The curvature of the energy in N for the Bose–Hubbard model on a triangle

The bonds ⟨ij⟩ are 1–2, 1–3, 2–3. N bosons have H = −Σ t(bᵢ†bⱼ + bⱼ†bᵢ) + Σ U nᵢ(nᵢ − 1)/2. With E(N) the lowest eigenvalue, is G = E(N + 1) + E(N − 1) − 2E(N) positive?
  (a) N = 4; t = 1; U = 4
  (b) N = 4; t = 1; U = −1

Bounds are rounded outwards (lower ones down, upper ones up). Percentages come from the rounded numbers as printed.

(a) Take N = 3. Use the symmetric wavefunction ψ of the N positions, labelled by the sites' occupations. A hop from a site with n bosons then carries a factor n. No off-diagonal element is positive, so by Perron–Frobenius some ground state is nonnegative and has every symmetry. Up to the site permutations (1 2 3) and (1 2), the amplitudes (with their weights) are ψ₁ on 300 (3), ψ₂ on 210 (18), ψ₃ on 111 (6). The weight w counts the configurations that share an amplitude, times N!/Π nᵢ!. H is symmetric for the squared norm Σ wψ², and ⟨H⟩ = Σ wψ(Hψ)/Σ wψ². On the amplitudes, H acts as
  (Hψ)₁ = 12ψ₁ − 6ψ₂
  (Hψ)₂ = −ψ₁ + ψ₂ − 2ψ₃
  (Hψ)₃ = −6ψ₂
For any positive ψ, the lowest level is a weighted average of the entry-by-entry ratios Hψ/ψ, as the overlap of ψ with that nonnegative ground state shows. So the least ratio is a lower bound (Barta), while ⟨H⟩ is an upper bound. ψ = (7, 17, 32) gives Hψ = (−18, −54, −102), with ratios of about −2.57, −3.18, −3.19. The least gives E(3) ≥ −51/16 = −3.1875, and ⟨H⟩ = (−378 − 16524 − 19584)/(147 + 5202 + 6144) = −4054/1277 ≤ −3.1746.

Take N = 4. The amplitudes (with their weights) are ψ₁ on 400 (3), ψ₂ on 310 (24), ψ₃ on 220 (18), ψ₄ on 211 (36). Now
  (Hψ)₁ = 24ψ₁ − 8ψ₂
  (Hψ)₂ = −ψ₁ + 11ψ₂ − 3ψ₃ − 3ψ₄
  (Hψ)₃ = −4ψ₂ + 8ψ₃ − 4ψ₄
  (Hψ)₄ = −2ψ₂ − 2ψ₃
ψ = (2, 6, 9, 16) gives Hψ = (0, −11, −16, −30), with ratios of about 0, −1.83, −1.78, −1.875. The least gives E(4) ≥ −15/8 = −1.875, and ⟨H⟩ = (−1584 − 2592 − 17280)/(12 + 864 + 1458 + 9216) = −3576/1925 ≤ −1.8576.

Take N = 5. The amplitudes (with their weights) are ψ₁ on 500 (3), ψ₂ on 410 (30), ψ₃ on 320 (60), ψ₄ on 311 (60), ψ₅ on 221 (90). Now
  (Hψ)₁ = 40ψ₁ − 10ψ₂
  (Hψ)₂ = −ψ₁ + 23ψ₂ − 4ψ₃ − 4ψ₄
  (Hψ)₃ = −2ψ₂ + 13ψ₃ − 2ψ₄ − 3ψ₅
  (Hψ)₄ = −2ψ₂ − 2ψ₃ + 12ψ₄ − 6ψ₅
  (Hψ)₅ = −2ψ₃ − 4ψ₄ + 4ψ₅
ψ = (2, 7, 13, 21, 33) gives Hψ = (10, 23, 14, 14, 22), with ratios of about 5, 3.29, 1.08, 0.67, 0.67. The least gives E(5) ≥ 2/3 ≥ 0.6666, and ⟨H⟩ = (60 + 4830 + 10920 + 17640 + 65340)/(12 + 1470 + 10140 + 26460 + 98010) ≤ 0.7260.

Hence G ≥ 0.6666 − 3.1875 − 2·(−1.8576) = 1.1943 and G ≤ 0.726 − 3.1746 − 2·(−1.875) = 1.3014, a range of 8.5% of the uncertified numerical value 1.262. So G > 0, and at any chemical potential μ strictly between 1.3299 and 2.5242, E − μN is lower at N = 4 than at 3 or 5.

(b) Take N = 3. Up to the site permutations (1 2 3) and (1 2), the amplitudes (with their weights) are ψ₁ on 300 (3), ψ₂ on 210 (18), ψ₃ on 111 (6). Now
  (Hψ)₁ = −3ψ₁ − 6ψ₂
  (Hψ)₂ = −ψ₁ − 4ψ₂ − 2ψ₃
  (Hψ)₃ = −6ψ₂
ψ = (29, 20, 17) gives Hψ = (−207, −143, −120), with ratios of about −7.14, −7.15, −7.06. The least gives E(3) ≥ −7.15, and ⟨H⟩ = (−18009 − 51480 − 12240)/(2523 + 7200 + 1734) = −9081/1273 ≤ −7.1335.

Take N = 4. The amplitudes (with their weights) are ψ₁ on 400 (3), ψ₂ on 310 (24), ψ₃ on 220 (18), ψ₄ on 211 (36). Now
  (Hψ)₁ = −6ψ₁ − 8ψ₂
  (Hψ)₂ = −ψ₁ − 4ψ₂ − 3ψ₃ − 3ψ₄
  (Hψ)₃ = −4ψ₂ − 2ψ₃ − 4ψ₄
  (Hψ)₄ = −2ψ₂ − 2ψ₃ − 5ψ₄
ψ = (30, 16, 13, 11) gives Hψ = (−308, −166, −134, −113), with ratios of about −10.27, −10.375, −10.31, −10.27. The least gives E(4) ≥ −83/8 = −10.375, and ⟨H⟩ = (−27720 − 63744 − 31356 − 44748)/(2700 + 6144 + 3042 + 4356) ≤ −10.3169.

Take N = 5. The amplitudes (with their weights) are ψ₁ on 500 (3), ψ₂ on 410 (30), ψ₃ on 320 (60), ψ₄ on 311 (60), ψ₅ on 221 (90). Now
  (Hψ)₁ = −10ψ₁ − 10ψ₂
  (Hψ)₂ = −ψ₁ − 7ψ₂ − 4ψ₃ − 4ψ₄
  (Hψ)₃ = −2ψ₂ − 7ψ₃ − 2ψ₄ − 3ψ₅
  (Hψ)₄ = −2ψ₂ − 2ψ₃ − 3ψ₄ − 6ψ₅
  (Hψ)₅ = −2ψ₃ − 4ψ₄ − 6ψ₅
ψ = (27, 11, 7, 6, 5) gives Hψ = (−380, −156, −98, −84, −68), with ratios of about −14.07, −14.18, −14, −14, −13.6. The least gives E(5) ≥ −156/11 ≥ −14.1819, and ⟨H⟩ = (−30780 − 51480 − 41160 − 30240 − 30600)/(2187 + 3630 + 2940 + 2160 + 2250) ≤ −13.9940.

Hence G ≥ −14.1819 − 7.15 − 2·(−10.3169) = −0.6981 and G ≤ −13.994 − 7.1335 − 2·(−10.375) = −0.3775, a range of 64% of the numerical value −0.500. So G < 0, and N = 4 minimizes E − μN at no chemical potential μ.